Quantum Max Cut on a graph with 6 vertices and 7 edges

On 6 qubits, hᵢⱼ = (1 − SWAPᵢⱼ)/2 projects on a singlet. Bound the top eigenvalue λ of Σ hᵢⱼ over the 7 edges 1–2, 2–3, 2–4, 3–4, 3–5, 4–5, 5–6.

Bounds are rounded outwards (lower ones down, upper ones up). Percentages come from the printed bounds, and the share of λ that the matching achieves is rounded down.

Any state's score bounds λ from below. A maximum cut, {1,3,4,6} | {2,5}, misses 3–4, and scores 6/2 as a product state. Singlets on the matching 1–2, 3–4, 5–6 leave 1/4 on the other edges, and score 3 + 4/4 = 4.

From above, a star of d edges has Σh ≤ (d+1)/2, so the positive parts of 2⟨h⟩ − 1 form a fractional matching. Its dual, yᵢ + yⱼ ≥ 1 with y = 1 on {2,4,5} (0 elsewhere), gives λ ≤ (7 + 3)/2 = 5.

Squares of Hermitian operators are nonnegative, and expand by h² = h and {hᵢⱼ, hᵢₖ} = (hᵢⱼ + hᵢₖ − hⱼₖ)/2. Images are under the 4 symmetries generated by (3 4) and (1 6)(2 5).
  (8 − 6h₁₂ − 3(h₂₃ + h₂₄))² = 64 − 42h₁₂ − 25.5(h₂₃ + h₂₄) − 9(h₁₃ + h₁₄) − 4.5h₃₄, weight 4, 2 images
  (3 − 2(h₂₃ + h₂₄ + h₃₄))² = 9 − 6(h₂₃ + h₂₄ + h₃₄), weight 11, 2 images
The weighted sum is ≥ 0, with constant 2×4×64 + 2×11×9 = 710. Dropping non-edges, each coefficient of −h should reach 168:
  1–2, 5–6: 4×42 = 168
  2–3, 2–4, 3–5, 4–5: 4×25.5 + 11×6 = 168
  3–4: 2×4×4.5 + 2×11×6 = 168
So λ ≤ 710/168 < 4.2262.

Diagonalization certifies 3.99999 ≤ λ ≤ 4.00001. Measured from the lower end, the stars are 25% off and these squares 5.7%. At level k of a hierarchy, a semidefinite program finds the best sum of squares of degree-k polynomials in Paulis or swaps:
  Pauli level 1 (7 moments): λ ≤ 5.5001, 38% off
  swap level 1 (24 moments): λ ≤ 4.0394, 0.99% off
  Pauli level 2 (24 moments): λ ≤ 4.00001, <0.001% off
  swap level 2 (31 moments): λ ≤ 4.00001, <0.001% off

Uncertified ⟨h⟩ at swap level 1 (in brackets, the top eigenstate), for one edge of each symmetry class: 0.80 (1.00) on 1–2, 0.51 (0.25) on 2–3, 0.38 (1.00) on 3–4.

Total spin 3 scores 0. For each lower total spin S, the top eigenvalue, and its bound from swap level 1 with ⟨hS²⟩ = S(S+1)⟨h⟩ imposed:
  S = 2, irrep [5,1], dimension 6 − 1 = 5: x/2 ≈ 2.366, where x² − 6x + 6 = 0; bound 2.367
  S = 1, irrep [4,2], dimension 15 − 6 = 9: x/2 ≈ 3.951, where x⁴ − 18x³ + 110x² − 264x + 200 = 0; bound 3.964
  S = 0, irrep [3,3], dimension 20 − 15 = 5: 4; bound 4.001
Only S = 0 has a bound reaching λ.

By the printed squares alone, the matching achieves 4/4.2262 ≥ 94.6% of λ.